Frustrating spins 5/2 on a triangle with a dangling site

All 4 sites have spin s = 5/2. H = Σ J Sᵢ·Sⱼ over 4 bonds:
J = 4 on 2–3
J = 1 on 1–3, 3–4
J = x on 1–2
As x rises from 0, bound the first point x* at which the ground state's total spin changes.

Bounds are rounded outwards (lower ones down, upper ones up), and the intercepts and slopes of the states' lines are rounded up. Percentages come from the printed bounds.

Write H = A + xB. For x ≤ 0, Lieb–Mattis applies to the sublattices {1,2,4} and {3}, of spins 3×5/2 = 15/2 and 5/2, so S = 5. Let E be the lowest energy with S = 5, and F that of the other 10 sectors. Certified diagonalization (<0.1 s) gives, at x = 0:
S | multiplets | energy ≥ | slope ⟨B⟩ ≤
1 | 15 | −36.281 | 0.988
2 | 21 | −38.061 | 2.143
3 | 24 | −40.048 | 3.335
4 | 24 | −42.148 | 4.546
5 | 21 | −44.321 | 5.770
6 | 15 | −34.018 | 5.315
7 | 10 | −21.137 | 5.081
8 | 6 | −5.158 | 5.195
The 3 sectors left out have energy ≥ −35.001.

Split B into solvable pieces:
  S₁·S₂ ≥ −(5/2)×(5/2 + 1) = −8.75
So B ≥ −8.75. By Weyl, F ≥ −42.148 − 8.75x while E's state at x = 0 gives E ≤ −44.32 + 5.77x, so x* ≥ 2.172/14.52 ≥ 0.149.

E and F are concave, so they lie above their chords and below their states' lines ⟨A⟩ + x⟨B⟩. The spin holds while one of E's lines is under F's chords, and has changed once one of F's lines is under E's chords. A coarse scan first finds the spin changed at x = 1, so start there.
x = 1: E ≥ −38.885 with line −43.729 + 4.846x, and F ≥ −39.953 (S = 3) with line −37.375 − 2.576x.
  −44.32 + 5.77x minus F's chord is −2.172 at 0 and 1.403 at 1, so x* ≥ 1×2.172/3.575 ≥ 0.60.
  −37.375 − 2.576x minus E's chord is 6.946 at 0 and −1.066 at 1, so x* ≤ 1×6.946/8.012 ≤ 0.87.
x = 0.7: E ≥ −40.415 with line −44.13 + 5.309x, and F ≥ −39.983 (S = 4) with line −40.967 + 1.408x.
  [0, 0.7] is safe: at worst, at 0.7, −40.413 < −39.983.
  −44.13 + 5.309x minus F's chord is −0.4307 at 0.7 and 1.132 at 1, so x* ≥ 0.7 + 0.3×0.4307/1.5627 ≥ 0.782.
  −40.967 + 1.408x minus E's chord is 0.4336 at 0.7 and −0.674 at 1, so x* ≤ 0.7 + 0.3×0.4336/1.1076 ≤ 0.818.
x = 0.83: E ≥ −39.736 with line −44.003 + 5.144x, and F ≥ −39.838 (S = 4) with line −40.531 + 0.838x.
  −44.003 + 5.144x minus F's chord is −0.4192 at 0.7 and 0.10452 at 0.83, so x* ≥ 0.7 + 0.13×0.4192/0.52372 ≥ 0.8040.
  −40.531 + 0.838x minus E's chord is 0.4706 at 0.7 and −0.09946 at 0.83, so x* ≤ 0.7 + 0.13×0.4706/0.57006 ≤ 0.8074.
x = 0.805: E ≥ −39.8641 with line −44.0327 + 5.1785x, and F ≥ −39.8594 (S = 4) with line −40.6178 + 0.9422x.
  [0.7, 0.805] is safe: at worst, at 0.805, −39.864 < −39.860.
  −44.0327 + 5.1785x minus F's chord is −0.0046075 at 0.805 and 0.103455 at 0.83, so x* ≥ 0.805 + 0.025×0.0046075/0.1080625 ≥ 0.8060.
  −40.6178 + 0.9422x minus E's chord is 0.004771 at 0.805 and −0.099774 at 0.83, so x* ≤ 0.805 + 0.025×0.004771/0.104545 ≤ 0.8062.

So 0.8060 ≤ x* ≤ 0.8062. The width is 0.025% of the lower end, and Weyl's bound reached 18% of that end. Classical spins start to cant near 0.800. Further diagonalization finds a ground state with S = 4 at x = 0.808; S = 3 at x = 1; S = 0 at x = 1.5, 2, 3, 5 and 10.